Beyond T2 with three-electron density matrices: H₃SiNCH₂, (6e, 6o)

The model geometry is Cs, with these bond lengths in Å: C–N 1.26; Si–N 1.76; C–H1 1.11; C–H2 1.10; Si–H3, Si–H4 1.49; Si–H5 1.50. Angles: C–N–Si 125°, H5–Si–N 113°, H3–Si–N 108°, H1–C–N 125°, H2–C–N 120°. Dihedrals: H3–Si–N–C −121°, C–N–Si–H5 0°, H1–C–N–Si 0°, H2–C–N–Si 180°. H is the Coulomb Hamiltonian of 6 electrons in the 6 natural orbitals of a ¹A′ CASSCF/def2-SVP solution, with 13 inner orbitals (11 a′, 2 a″) kept full. This finite model is defined by its integrals in double precision, and its lower bounds say nothing about the continuum.

Orbitals (Cs labels; main atomic weights):
1 (a′): σ(C–N); N 2p 41%, C 2s 23%, C 2p 21%
2 (a′): σ(C–H1); C 2p 46%, H1 1s 37%
3 (a″): π(C–N); N 2p 54%, C 2p 43%
4 (a″): π*(C–N); C 2p 55%, N 2p 43%
5 (a′): σ*(C–N, C–H1); C 2s 34%, H1 1s 34%
6 (a′): σ*(C–N, C–H1); C 2p 44%, H1 1s 17%, N 2p 16%

The determinant Φ with occupations |222000⟩ lies at −383.9775 hartree. E is H's lowest singlet eigenvalue, in millihartree (mEh) from there, and −E will be called the correlation energy. How much of the gap that the two-electron conditions leave do the four three-electron conditions close, and which of them matter?

Energy bounds are rounded outwards (lower ones down, upper ones up). The gaps and percentages that follow come from the printed numbers.

⟨H⟩ is linear in the one- and two-electron density matrices (the moments), so its minimum under conditions that every state obeys is a lower bound, here certified in interval arithmetic. The minimizing moments are called the optimum. With annihilators a, occupations n = a†a and their total N, ⟨B†B⟩ ≥ 0 for any linear combination B of monomials aa (D), a†a† (Q) or a†a (G). For aaa (T1) or a†aa (T2), the three-electron terms cancel in ⟨B†B + BB†⟩ ≥ 0. The moments are spin-invariant, and obey the sum rules ⟨X(N − 6)⟩ = ⟨XS_z⟩ = 0 for X = 1 or a†a.

Full CI (95 ¹A′ functions) gives a state Ψ with the leading weights |222000⟩ 0.948, |220200⟩ 0.028, |121110⟩ 0.0046, |211101⟩ 0.0032, |202020⟩ 0.0031, |121101⟩ 0.0027. Ψ proves E ≤ −81.7925 and is numerically exact, so a lower bound's gap to that is its own slack. With two-electron moments alone:
conditions | E ≥ | gap | gap over −E | seconds
DQG | −86.82 | 5.0275 | 6.1% | 0.2
DQG+T1 | −82.857 | 1.0645 | 1.3% | 0.3
DQG+T1+T2 | −81.9347 | 0.1422 | 0.17% | 1.2

T1 and T2 each ask only that a sum of two squares be positive. With three-electron moments as further unknowns, each square can be held positive alone: ⟨B†B⟩ ≥ 0 for B of type aaa (D3) and a†a†a† (Q3), which add up to T1, and a†aa (E3) and a†a†a (F3), which add up to T2. The sum rules, now also with X = a†a†aa, tie the 20 electron triples to the 15 pairs. The unknowns grow from 204 to 1,579, and the new conditions are matrices of these sizes, by spatial symmetry.
operators | a′ | a″
D3, Q3, spin 1/2 | 36 | 34
D3, Q3, spin 3/2 | 8 | 12
E3, F3, spin 1/2 | 112 | 104
E3, F3, spin 3/2 | 44 | 46

Each line below adds some of them to DQG+T1+T2. An eigenvalue is the least value of a condition's mean square over B with coefficients of norm 1, and the last column has those below −10⁻⁵ of the conditions left out, at the optimum found. That optimum is uncertified. Its three-electron moments do not enter ⟨H⟩ and need not be unique, so one violated inequality can sometimes be mended at no cost, even where the whole condition cannot.
added | E ≥ | gap over −E | share of the DQG+T1+T2 gap closed | seconds | eigenvalues
D3 and Q3 | −81.9347 | 0.17% | 0% | 9.4 | E3 −0.0011, F3 −0.0012
E3 | −81.8033 | 0.013% | 92% | 9.8 | Q3 −0.00011, F3 −0.00018
F3 | −81.8046 | 0.015% | 91% | 10 | D3 −0.00011, E3 −0.00016
E3 and F3 | −81.7943 | 0.0022% | 99% | 14 | –
all four | −81.7942 | 0.0021% | 99% | 14 | –

With D3 and Q3, the optimum violates F3, for example on orbitals 1 [σ(C–N)], 2 [σ(C–H1)] and 5, 6 [σ*(C–N, C–H1)]. Take B₁ = a†₅↑a†₆↑a₂↓ and B₂ = a†₁↑a†₂↑a₂↓.
rounded mean of | Ψ | optimum
B₁†B₁ = n₂↓(1−n₅↑)(1−n₆↑) = n₂↓ − n₂↓n₅↑ − n₂↓n₆↑ + n₂↓n₅↑n₆↑ | 0.979755 | 0.979593
B₂†B₂ = (1−n₁↑)(1−n₂↑)n₂↓ | 0.000093 | 0.000057
B₁†B₂ = n₂↓a†₁↑a†₂↑a₆↑a₅↑ | 0.008607 | 0.008736
In the last column the cross term's size exceeds the Cauchy–Schwarz limit √(0.979593×0.000057) = 0.007472. For B = B₁ − 85B₂, ⟨B†B⟩ = 0.979593 + 7225×0.000057 − 170×0.008736 = −0.093702, against 0.188490 in Ψ. T2 lets this pass, because the optimum's ⟨BB†⟩ is about 14, which makes up for it. Imposing this 2×2 block alone gains next to nothing.

The optima can be compared with Ψ. In this selection, n with no arrow counts both spins, and S is an orbital's spin.
rounded mean of | Ψ | all four | DQG+T1+T2 | DQG
n₁ | 1.983 | 1.983 | 1.983 | 1.981
n₂ | 1.979 | 1.979 | 1.979 | 1.978
n₃ | 1.931 | 1.931 | 1.931 | 1.925
n₄ | 0.069 | 0.069 | 0.069 | 0.076
n₅ | 0.021 | 0.021 | 0.021 | 0.023
n₆ | 0.016 | 0.016 | 0.016 | 0.018
a†₄↑a†₄↓a₃↓a₃↑ | −0.165 | −0.165 | −0.165 | −0.173
a†₅↑a†₅↓a₂↓a₂↑ | −0.057 | −0.057 | −0.057 | −0.064
a†₆↑a†₆↓a₂↓a₂↑ | −0.041 | −0.041 | −0.041 | −0.049
S₃·S₄ | −0.006 | −0.006 | −0.006 | −0.005

So −81.7942 ≤ E ≤ −81.7925. The three-electron conditions divide the gap by about 0.1422/0.0017 = 84, for 12 times the run time.